Stretching zero-point energy of SrF₂

Consider the 2 bonds of SrF₂, leaving out all other motion: 1 and 2 are Sr–F (2.130 Å, a = 1.43 Å⁻¹). With Δrᵢ a bond's extension and aᵢ its Morse parameter, let xᵢ = aᵢΔrᵢ ∈ ℝ, pᵢ = −i∂/∂xᵢ and yᵢ = 1 − exp(−xᵢ). Wilson's kinetic matrix and B3LYP/def2-TZVPP force constants, rounded and without couplings under 0.4%, give symmetric matrices g and f. In cm⁻¹, H = p·gp + y·fy, with

p·gp = 2.21(p₁² + p₂²) − 0.51p₁p₂,
y·fy = 25200(y₁² + y₂²) + 5100y₁y₂.

Bound its lowest eigenvalue E. All claims are about this model, not about experiment.

Bounds, including any figure marked "at least" or "at most", are rounded outwards (lower ones down, upper ones up); within lower bounds, ε and d·η/2 are rounded up, and the bonds' energies down, while the full N is shrunk slightly. The percentages below come from the printed numbers.

Uncoupled, each bond would be a Morse oscillator with energy √(gᵢᵢfᵢᵢ) − gᵢᵢ/4, in all 2·235.439 = 470.878. Since |2gᵢⱼpᵢpⱼ| ≤ ε(gᵢᵢpᵢ² + gⱼⱼpⱼ²) for ε = |gᵢⱼ|/√(gᵢᵢgⱼⱼ), and likewise for f, paying for the cross terms leaves the shares (0.884, 0.884) of the gᵢᵢ and (0.898, 0.898) of the fᵢᵢ. So E ≥ 2·209.77 = 419.54, and with one quantum in bond 1 the next level is at least 836.16.

Completing a square with any vector field F(x) gives p·gp ≥ div F − F·g⁻¹F. Take F = N(y − η) for a matrix N with diagonal d, so that div F = Σdᵢ(1 − yᵢ), and put η = f⁻¹d/2. What remains is a quadratic form, and

E ≥ tr N − d·η/2 whenever f − Nᵀg⁻¹N ⪰ 0.

For N = diag(232.9, 232.9) that matrix has the pivots 325, 8.98, and E ≥ 465.8 − 0.98. The choice N = √(gf) makes the matrix vanish. Its trace is half the sum of the harmonic frequencies 465.8, 472.6, which before their rounding is at least 469.2074. It has d = (234.60, 234.60) and η = (0.00423, 0.00423), whose unrounded values give d·η/2 ≤ 0.9917. A rounded version that passes the test exactly is N = [234.59, −1.68; −1.68, 234.59], which gives 468.188.

From above, take the product of exp(−bᵢ(1 − mᵢ)xᵢ + bᵢyᵢ), with b = (106.8, 106.8) and means ⟨y⟩ = m = (0.00425, 0.00425). Its energy is 235.02 (kinetic) + 234.95 (variances) + 1.00 (m·fm). Ritz's method multiplies it by polynomials in y. Each distance below is to the best opposite bound, 468.220570 or 468.220598, relative to the anharmonic correction 0.9917.

method | bound | distance | time
N diagonal | ≥ 464.82 | 343% | 20 ms
N full (4 entries) | ≥ 468.2157 | 0.49% | 1 ms
degree 0 (1 function) | ≤ 471.0 | 280% | 10 ms
degree 2 (6 functions) | ≤ 468.246 | 2.6% | 10 ms
degree 4 (15 functions) | ≤ 468.22092 | 0.035% | 10 ms
degree 6 (28 functions) | ≤ 468.220598 | 0.0028% | 10 ms

Temple's inequality, with the variance 0.009797 at degree 6 and the next level's bound 836.16, gives E ≥ 468.220570. That beats the full N. So 468.220570 ≤ E ≤ 468.220598 for SrF₂, and the uncoupled value is too high by at least 2.6.

Relative to the diagonal, bonds 1 and 2 are coupled by −0.115 in g and 0.101 in f, and their y's have correlation −0.108 in the Ritz state. Ignoring it costs at most 3.5 from below (N diagonal) and at most 2.8 from above (a product).

Gaps and ratios use the printed bounds unless stated. Intermediate decimals and uncertified values are each rounded from full precision. The final lower bound is from Temple's inequality. The rounded N that is printed proves less.